Proving Temple's hypothesis for ¹Σg⁺, ³Σu⁺ and ¹Σu⁺ in H₆⁴⁺ (line, R = 3 bohr)

Two electrons move in the continuum around fixed nuclei: H(1), H(2), H(3), H(4), H(5) and H(6) lie on a line in that order, with spacing R, where R = 3. In atomic units Ĥ = h₁ + h₂ + 1/r₁₂, with h = −∇²/2 − 1/r_H(1) − 1/r_H(2) − 1/r_H(3) − 1/r_H(4) − 1/r_H(5) − 1/r_H(6). Energies omit the nuclear repulsion, 5·1/3 + 4·1/6 + 3·1/9 + 2·1/12 + 1/15 = 2.9. The point group is D∞h, of whose rotations about the z axis only multiples of 45° are used to sort the states. In each of the sectors ¹Σg⁺ (totally symmetric), ³Σu⁺ (transforming like z) and ¹Σu⁺, the levels are E₀ ≤ E₁ ≤ …, with each multiplet counted once. How much repulsion must a bound on E₁ keep for Temple's inequality to bound E₀?

Bounds are rounded outwards (lower ones and ρ down, upper ones up). Gaps and widths come from the printed numbers, and the gaps are rounded up.

For a normalized ψ of K symmetrized correlated Gaussians, λ = ⟨Ĥ⟩ is an upper bound and r = (Ĥ − λ)ψ is the residual. If λ < ρ ≤ E₁, then (Ĥ − E₀)(Ĥ − ρ) ≥ 0, which gives Temple's E₀ ≥ λ − ‖r‖²/(ρ − λ). Even with half its kinetic energy, h is certified to stay above −3.1. So with T the electrons' kinetic energy and any s > 0, Ĥ + c ≥ (T + s)/2 for c = 6.2 + s/2. Dividing the product by Ĥ + c discounts the residual's short wavelengths, and gives the weighted bound E₀ ≥ λ − μ(ρ + c)/(ρ − λ) for a certified μ ≥ 2⟨r|(T + s)⁻¹|r⟩. Both norms are rounded up far enough to cover the rounding of λ.

The states of h below −1.04 are counted by the eigenvalues above 1 of its Birman–Schwinger kernel. Expanding that in 1710 Sturmians, with a bound on the rest, shows that eigenvalue number 9 is at most 0.971, so there are only 8: 3×σg + 3×σu + πu. Gaussian orbitals |i⟩ approximate those, and πg + 2×σg + 2×πu + σu more, marked °, allow for correlation. Bounds on their residuals prove h ≥ Σ eᵢ|i⟩⟨i| − 1.04(1 − P), where P projects on all 17. These are the main ones used below, with their radius about the centre of charge, their mean inverse distance from each kind of centre (which shows where they sit) and their e:

orbital | √⟨r²⟩ | ⟨1/r_H(1)⟩ | ⟨1/r_H(2)⟩ | ⟨1/r_H(3)⟩ | e
1σg | 2.54 | 0.15 | 0.29 | 0.64 | −1.6842
1σu | 3.89 | 0.18 | 0.44 | 0.44 | −1.5911
2σg | 4.81 | 0.24 | 0.50 | 0.31 | −1.4899
2σu | 4.55 | 0.25 | 0.36 | 0.48 | −1.3993
3σg | 7.0 | 0.50 | 0.27 | 0.19 | −1.2178
3σu | 6.8 | 0.48 | 0.30 | 0.23 | −1.1910
4σg° | 3.4 | 0.14 | 0.23 | 0.49 | −0.9005
5σg° | 3.9 | 0.21 | 0.35 | 0.42 | −0.8571

Without repulsion a configuration has its bare energy, the sum of its e. A state with an electron outside P is only known to lie above −1.6842 − 1.04 = −2.7242, a ceiling on every bound from these orbitals. Bazley's projection restores part of the repulsion: by Cauchy–Schwarz, 1/r₁₂ is at least the operator that is (Q r₁₂ Q)⁻¹ on a set Q of configurations and 0 elsewhere, so that replacement lowers every level. A bound is set either by an eigenvalue of the matrix inside Q or by something left outside. Q starts from the lowest two configurations. Each later step adds the lowest one outside if that holds the bound down, and otherwise the one that gains most at that step. The first few give a certificate: with their bare energies D on a diagonal and a rounded matrix M ≥ Q r₁₂ Q, completing squares in D + M⁻¹ − x leaves as many negative ones as there are eigenvalues below x. That is done with the exact M⁻¹ and shown rounded, without terms under 0.0005, and rounding M and x can leave it a little below the table's row for the same configurations. The conclusions use each table's last row, and not these short certificates. Each table also shows how far below λ the two bounds on E₀ fall with that ρ, rounded up.

¹Σg⁺ has 5·6/2 (σg⊗σg) + 4·5/2 (σu⊗σu) + 3·4/2 (πu⊗πu) + 1·2/2 (πg⊗πg) = 32 configurations. With K = 256 (91 s), λ = −3.087936, ‖r‖² = 0.0193, s = 1, c = 6.7 and μ = 1.06×10⁻⁵.

added to Q | its bare energy | ρ set by | ρ | ρ − λ | Temple gap | weighted gap
nothing |  | (1σu)² | −3.183 | −0.095064 | no bound | no bound
(1σg)² | −1.6842 − 1.6842 = −3.3684 | 1σg 2σg | −3.175 | −0.087064 | no bound | no bound
(1σu)² | −1.5911 − 1.5911 = −3.1822 | Q's matrix | −3.076 | 0.011936 | 1.62 | 0.003219
1σg 2σg | −1.6842 − 1.4899 = −3.1741 | 1σu 2σu | −2.991 | 0.096936 | 0.200 | 0.000406
1σu 2σu | −1.5911 − 1.3993 = −2.9904 | (2σg)² | −2.980 | 0.107936 | 0.179 | 0.000366
(2σg)² | −1.4899 − 1.4899 = −2.9798 | Q's matrix | −2.936 | 0.151936 | 0.128 | 0.000263
1σg 4σg° | −1.6842 − 0.9005 = −2.5847 | Q's matrix | −2.934 | 0.153936 | 0.126 | 0.000260
all 32 |  | Q's matrix | −2.931 | 0.156936 | 0.123 | 0.000255

In this order it takes two configurations to lift ρ above λ. For the first three, with x = −2.918:

rows of M | rows of M⁻¹, to four decimals | diagonal of D + M⁻¹ − x
3.16  −1.12  1.07 | 0.3594  0.0642  −0.0595 | −0.0910
−1.12  4.74  −1.65 | 0.0642  0.2520  0.0742 | −0.0122
1.07  −1.65  4.68 | −0.0595  0.0742  0.2534 | −0.0027

The quadratic form is about −0.0910(v₁ − 0.705v₂ + 0.654v₃)² + 0.0363(v₃ + 0.887v₂)² + 0.0045v₂². Outside Q nothing is below 1σu 2σu at −2.9904, so E₁ ≥ −2.9904.

³Σu⁺ has 5·4 (σg⊗σu) + 3·1 (πu⊗πg) = 23 configurations. With K = 256 (100 s), λ = −3.081979, ‖r‖² = 0.0161, s = 1, c = 6.7 and μ = 7.44×10⁻⁶.

added to Q | its bare energy | ρ set by | ρ | ρ − λ | Temple gap | weighted gap
nothing |  | 1σg 2σu | −3.084 | −0.002021 | no bound | no bound
1σg 1σu | −1.6842 − 1.5911 = −3.2753 | 1σg 2σu | −3.084 | −0.002021 | no bound | no bound
1σg 2σu | −1.6842 − 1.3993 = −3.0835 | 1σu 2σg | −3.081 | 0.000979 | 16.5 | 0.027503
1σu 2σg | −1.5911 − 1.4899 = −3.0810 | Q's matrix | −2.911 | 0.170979 | 0.0942 | 0.000165
2σg 2σu | −1.4899 − 1.3993 = −2.8892 | Q's matrix | −2.908 | 0.173979 | 0.0926 | 0.000163
1σu 3σg | −1.5911 − 1.2178 = −2.8089 | Q's matrix | −2.907 | 0.174979 | 0.0921 | 0.000162
2σu 5σg° | −1.3993 − 0.8571 = −2.2564 | Q's matrix | −2.906 | 0.175979 | 0.0915 | 0.000161
all 23 |  | Q's matrix | −2.904 | 0.177979 | 0.0905 | 0.000159

In this order it takes two configurations to lift ρ above λ. For the first three, with x = −2.912:

rows of M | rows of M⁻¹, to four decimals | diagonal of D + M⁻¹ − x
5.25  −0.94  −1.64 | 0.2104  0.0313  0.0458 | −0.1529
−0.94  4.69  1.11 | 0.0313  0.2265  −0.0295 | 0.0550
−1.64  1.11  6.78 | 0.0458  −0.0295  0.1634 | −0.0056

The quadratic form is about −0.153(v₁ − 0.205v₂ − 0.299v₃)² + 0.0614(v₂ − 0.328v₃)² + 0.0015v₃². Outside Q nothing is below 2σg 2σu at −2.8892, so E₁ ≥ −2.912, against the table's −2.911.

¹Σu⁺ has 5·4 (σg⊗σu) + 3·1 (πu⊗πg) = 23 configurations. With K = 256 (99 s), λ = −2.981618, ‖r‖² = 0.0214, s = 1, c = 6.7 and μ = 1.28×10⁻⁵.

added to Q | its bare energy | ρ set by | ρ | ρ − λ | Temple gap | weighted gap
nothing |  | 1σg 2σu | −3.084 | −0.102382 | no bound | no bound
1σg 1σu | −1.6842 − 1.5911 = −3.2753 | 1σu 2σg | −3.081 | −0.099382 | no bound | no bound
1σg 2σu | −1.6842 − 1.3993 = −3.0835 | Q's matrix | −2.977 | 0.004618 | 4.64 | 0.010320
1σu 2σg | −1.5911 − 1.4899 = −3.0810 | 2σg 2σu | −2.890 | 0.091618 | 0.234 | 0.000533
2σg 2σu | −1.4899 − 1.3993 = −2.8892 | 1σg 3σu | −2.876 | 0.105618 | 0.203 | 0.000464
1σg 3σu | −1.6842 − 1.1910 = −2.8752 | Q's matrix | −2.819 | 0.162618 | 0.132 | 0.000306
1σu 5σg° | −1.5911 − 0.8571 = −2.4482 | Q's matrix | −2.816 | 0.165618 | 0.130 | 0.000301
all 23 |  | Q's matrix | −2.811 | 0.170618 | 0.126 | 0.000292

In this order it takes two configurations to lift ρ above λ. For the first three, with x = −2.81:

rows of M | rows of M⁻¹, to four decimals | diagonal of D + M⁻¹ − x
3.02  −1.29  0.69 | 0.3803  0.1022  −0.0240 | −0.0850
−1.29  4.41  −1.66 | 0.1022  0.2979  0.1096 | 0.0244
0.69  −1.66  3.87 | −0.0240  0.1096  0.3097 | 0.0387

The quadratic form is about −0.0850(v₁ − 1.202v₂ + 0.282v₃)² + 0.147(v₂ + 0.548v₃)² + 0.0011v₃². Outside Q nothing is below 2σg 2σu at −2.8892, so E₁ ≥ −2.8892.

Below, E₀ is enclosed by λ and the smallest gap. Separate Ritz calculations bound E₁ from above. The width of E₀'s enclosure is given relative to the ionization energy (the ion's ground energy, from a separate trial function, less this level's upper bound: −1.684 + 3.087 = 1.403 for ¹Σg⁺, −1.684 + 3.081 = 1.397 for ³Σu⁺, −1.684 + 2.981 = 1.297 for ¹Σu⁺).

sector | leading configurations of E₀ → E₁ (uncertified) | E₀ | width | E₁ | E₁ − E₀
¹Σg⁺ | (1σg)² (48%) → (1σg)² (28%) | [−3.088191, −3.087936] | 0.018% | [−2.931, −2.922] | [0.156, 0.167]
³Σu⁺ | 1σg 1σu (87%) → 1σu 2σg (69%) | [−3.082138, −3.081979] | 0.011% | [−2.904, −2.901] | [0.177, 0.182]
¹Σu⁺ | 1σg 1σu (48%) → 1σu 2σg (31%) | [−2.981910, −2.981618] | 0.023% | [−2.811, −2.796] | [0.170, 0.186]

The lowest triplet is ³Σu⁺, as the same methods give ³Σg⁺ ≥ −2.9762 and at least −2.7242 in every other sector.